Closed-form bounds for a benzenoid C₃₄H₂₀ hydrocarbon of eight rings in the Hubbard model

The molecule is C₃₄H₂₀, with the SMILES c1ccc2c(c1)ccc1c2ccc2c3ccc4ccc5ccccc5c4c3c3ccccc3c12. Its 34 carbons, numbered in that order, have one π orbital each, and the 41 bonds are 1–2–3–4–5–6, 7–8–…–34, 1–6, 4–10, 5–7, 9–34, 13–34, 14–27, 17–26, 20–25 and 28–33. The Hamiltonian is H = −t Σ hᵢⱼ + U Σ nᵢ↑nᵢ↓, where hᵢⱼ = Σσ (c†ᵢσ cⱼσ + h.c.) hops along a bond. Here t = 1 and U = 6, so energies are in units of t.

We bracket E₀, the lowest energy of this finite lattice model with 34 π electrons, from the bond graph and its spectrum. Working figures are rounded, while bounds come from interval arithmetic.

Bounds are rounded outwards (lower ones down, upper ones up), and working figures to the nearest. Gaps and percentages come from the printed bounds.

The graph is bipartite, with the 17 atoms 1, 3, 5, 8, 10, 12, 14, 16, 18, 20, 22, 24, 26, 28, 30, 32 and 34 on one sublattice and 17 on the other, so by Lieb's theorem the ground state has spin 0. Its adjacency matrix A has no zero eigenvalues, and the eigenvalues are ±x, where y = x² solves y¹⁷ − 41y¹⁶ + 758y¹⁵ − … − 3481 = 0. So x = 2.62784, 2.43592, 2.25864, 1.96505, 1.92990, 1.65316, 1.50127, 1.44478, 1.34228, 1.26633, 1.16344, 1 (twice), 0.76953, 0.69065, 0.53933 and 0.52941. Dropping the repulsion gives E₀ ≥ −2Σx ≥ −48.236.

At half filling the repulsion equals 3Σ(nᵢ − 1)². Give each atom all of its repulsion and half of each hop. Its d neighbours act as one orbital with hopping √d/2, so that star's lowest energy is 1.5 − √(2.25 + d). With 20 of degree 2 and 14 of degree 3, E₀ ≥ −20×0.5616 − 14×0.7913 = −22.3102.

Langer and Mattis's bound splits H − 51 by spin, into two copies of Tσ + 1.5Σsᵢ(nᵢσ − ½), where Tσ is one spin's hopping and sᵢ = 2nᵢ,−σ − 1 = ±1 is conserved. With s the diagonal matrix of those signs, each is at least −½tr√(A² + 2.25 − 1.5(As + sA)). Changing sign on one sublattice reverses only the last term, so by concavity it can be dropped:
E₀ ≥ 51 − tr√(A² + 2.25) ≈ 51 − 2(3.0258 + 2.8607 + 2.7114 + 2.4721 + 2.4443 + 2.2322 + 2.1222 + 2.0826 + 2.0129 + 1.9631 + 1.8983 + 2×1.8028 + 1.6859 + 1.6514 + 1.5940 + 1.5907) = −20.9064, and the certified bound is E₀ ≥ −20.907.

Counting closed walks avoids the eigenvalues. From tr A² = 82, Jensen's inequality gives E₀ ≥ 51 − 34√(41/17 + 2.25) ≥ −22.410. The graph has 41 bonds, 62 two-bond paths, 97 three-bond paths, 14 three-armed stars and eight 6-cycles, so tr A⁴ = 2×41 + 4×62 = 330 and tr A⁶ = 2×41 + 12×62 + 6×97 + 12×14 + 12×8 = 1672. The Gauss rule with these moments of y = x² has nodes at the roots of 1124y² − 7447y + 7051, 1.1445 and 5.4809, with weights 24.0641 and 9.9359. It can only overestimate √(y + 2.25), whose fourth derivative is negative, so E₀ ≥ −20.963, which recovers 96% of the 1.503 that Jensen lost.

For upper bounds, let the two spins fill the negative levels of −A with opposite staggered potentials ±Δ. At Δ = 2.6, with ω = √(x² + Δ²), each eigenvalue ±x contributes −x²/ω to the hopping energy and Δ/ω to the total staggered moment.

x | eigenvalues | ω | x²/ω | Δ/ω
2.62784 | 2 | 3.69669 | 1.86803 | 0.70333
2.43592 | 2 | 3.56282 | 1.66545 | 0.72976
2.25864 | 2 | 3.44405 | 1.48124 | 0.75493
1.96505 | 2 | 3.25905 | 1.18483 | 0.79778
1.92990 | 2 | 3.23798 | 1.15026 | 0.80297
1.65316 | 2 | 3.08106 | 0.88701 | 0.84387
1.50127 | 2 | 3.00230 | 0.75070 | 0.86600
1.44478 | 2 | 2.97446 | 0.70177 | 0.87411
1.34228 | 2 | 2.92604 | 0.61575 | 0.88857
1.26633 | 2 | 2.89199 | 0.55449 | 0.89903
1.16344 | 2 | 2.84844 | 0.47520 | 0.91278
1.00000 | 4 | 2.78568 | 0.35898 | 0.93334
0.76953 | 2 | 2.71149 | 0.21840 | 0.95888
0.69065 | 2 | 2.69017 | 0.17731 | 0.96648
0.53933 | 2 | 2.65535 | 0.10954 | 0.97916
0.52941 | 2 | 2.65335 | 0.10563 | 0.97989

The hopping energy is −25.32714, and the moment per atom is m = 0.872013. Each atom's double occupancy is (1 − mᵢ²)/4, and uneven moments only lower the total, so this spin-density wave's repulsion is at most 51(1 − m²) ≈ 12.21926, and E₀ ≤ −13.107. A self-consistent unrestricted determinant reaches −13.132, with |n↑ − n↓| = 0.89 (1, 2, 3, 6, 7, 8, 11, 12, 15, 16, 18, 19, 21, 22, 23, 24, 29, 30, 31, 32), 0.85 (26, 27, 34) and 0.84 (4, 5, 9, 10, 13, 14, 17, 20, 25, 28, 33) on the atoms in brackets.

A product of singlets puts the six-electron ground state on the hexagons {1, 2, 3, 4, 5, 6}, {9, 10, 11, 12, 13, 34}, {14, 15, 16, 17, 26, 27}, {20, 21, 22, 23, 24, 25} and {28, 29, 30, 31, 32, 33} (at most −2.6485 each) and the two-electron one on 7–8 and 18–19 (3 − √13 = −0.6056 each). The other nine bonds average to zero, so E₀ ≤ −14.453.

With the product of singlets, −20.907 ≤ E₀ ≤ −14.453, a gap of 45% of that state's binding energy from separate atoms. Redoing the closed-form constructions at other U, with Δ retuned (to 0, the free determinant, for U ≤ 2), gives:

U | E₀ ≥ | ≤ spin-density wave | ≤ product of singlets | gap to the best of these
0.5 | −44.220 | −43.985 | −39.907 | 0.53%
1 | −40.659 | −39.735 | −36.128 | 2.3%
2 | −34.730 | −31.235 | −29.519 | 11%
4 | −26.363 | −18.786 | −20.000 | 32%
8 | −17.156 | −10.005 | −11.184 | 53%
16 | −9.690 | −5.092 | −5.793 | 67%